The magnetization curve of the spin-(½, 1) XXZ chain with single-ion anisotropy

Each cell n ∈ ℤ has spins aₙ and bₙ of lengths ½ and 1 (ħ = 1), and

H = H₀ − h Sᶻ_total, with H₀ = Σₙ [aˣₙbˣₙ + aʸₙbʸₙ + bˣₙaˣₙ₊₁ + bʸₙaʸₙ₊₁ + 2 [aᶻₙbᶻₙ + bᶻₙaᶻₙ₊₁ + (bᶻₙ)²]].

Bound M, the ground state's Sᶻ per cell, for h ≥ 0.

Bounds on energies, M and h are rounded outwards (lower ones down, upper ones up). Widths come from the printed bounds.

Let e(h) be the ground-state energy per cell. At h = 3, the translates of

K = 0.5 (aˣ₁bˣ₁ + aʸ₁bʸ₁) + 0.5 (aˣ₂bˣ₂ + aʸ₂bʸ₂) + bˣ₁aˣ₂ + bʸ₁aʸ₂ + aᶻ₁bᶻ₁ + aᶻ₂bᶻ₂ + 2 bᶻ₁aᶻ₂ + 2 (bᶻ₁)² − 0.75 aᶻ₁ − 2.25 aᶻ₂ − 2.75 bᶻ₁ − 0.25 bᶻ₂

add up to H. The lowest sectors of K begin at −1.455 for total Sᶻ = −1 (8 states), −2.1752 for 0 (10), −2.161 for 1 (8) and −2.053 for 2 (4). So e(3) ≥ −2.176.

Below, L ≤ e comes in the same way from clusters of up to nine spins, with optimized weights. These are separate certificates, which are not printed, and L(3) = −2.041 improves on the bound from K. A matrix-product state with ⟨H₀⟩ ≤ ε and magnetization m (both rounded safely) gives e ≤ U = ε − hm, rounded up. Reversing all spins shows that M ≥ 0 for h > 0. A ground state at h is a trial state at h′, so (h′ − h)M ≤ U(h) − L(h′), and the best h′ on each side gives the last column. A cluster certificate proves M = 1.5 for h > 5.415.

h | ε | m | U | L | proved M
0 | −0.9476 | 0 | −0.9476 | −0.971 | within ±0.13
0.5 | −0.9116 | 0.145 | −0.9841 | −1.008 | 0.02 to 0.26
1 | −0.813 | 0.2776 | −1.0906 | −1.114 | 0.16 to 0.40
1.5 | −0.6763 | 0.3877 | −1.2578 | −1.287 | 0.28 to 0.49
2 | −0.4759 | 0.5 | −1.4759 | −1.5 | 0.37 to 0.56
2.5 | −0.42 | 0.5225 | −1.7262 | −1.752 | 0.45 to 0.63
3 | −0.1883 | 0.6073 | −2.0102 | −2.041 | 0.51 to 0.70
3.5 | 0.0838 | 0.6909 | −2.3343 | −2.358 | 0.58 to 0.79
4 | 0.4483 | 0.7879 | −2.7033 | −2.726 | 0.69 to 0.89
4.5 | 0.961 | 0.9082 | −3.1259 | −3.144 | 0.79 to 1.02
5 | 1.7806 | 1.08 | −3.6194 | −3.635 | 0.95 to 1.27
5.5 | 4 | 1.5 | −4.25 | −4.25 | 1.5

The trial magnetization rises at every step of this grid until it saturates.

At h = 2.5, the rows 2 and 3 give (−1.5 + 1.7262)/0.5 ≤ M ≤ (−1.7262 + 2.041)/0.5. That interval depends on the cluster (a run of sites in the order a₁, b₁, a₂, …) as follows. The row a₁…b₂ beats the −2.176 of K on the same cluster, because K has simple weights in place of the optimal ones.

best of up to three clusters of each length, by the sum of both L | L(2) | L(3) | M(2.5) | width, as a part of saturation | time
b₁a₂b₂ | −1.673 | −2.281 | 0.10 to 1.11 | 67% | 0.04 s
a₁…b₂ | −1.645 | −2.149 | 0.16 to 0.85 | 46% | 0.08 s
b₁…b₃ | −1.549 | −2.095 | 0.35 to 0.74 | 26% | 0.1 s
a₁…b₃ | −1.545 | −2.066 | 0.36 to 0.68 | 21% | 0.2 s
b₁…b₄ | −1.515 | −2.057 | 0.42 to 0.67 | 17% | 1 s
a₁…b₄ | −1.513 | −2.042 | 0.42 to 0.64 | 15% | 3 s
first table (up to 9 spins) | −1.5 | −2.041 | 0.45 to 0.63 | 12% | 6 s

The rounded table can't prove an exactly flat plateau, but it limits how wide one can be. A state of magnetization M has ⟨H₀⟩ ≥ L + hM for every row of the first table. To be a ground state it must lie at or below every trial energy, which is possible only between the fields listed here for chosen values of M.

M | ⟨H₀⟩ ≥ | lowest h | highest h
0 | −0.971 | 0 | (−0.9116 + 0.971)/0.145 ≤ 0.41
1/2 | −0.5 | (−0.5 + 0.6763)/(0.5 − 0.3877) ≥ 1.56 | (−0.1883 + 0.5)/(0.6073 − 0.5) ≤ 2.91
1 | 1.365 | (1.365 − 0.961)/(1 − 0.9082) ≥ 4.40 | (1.7806 − 1.365)/(1.08 − 1) ≤ 5.20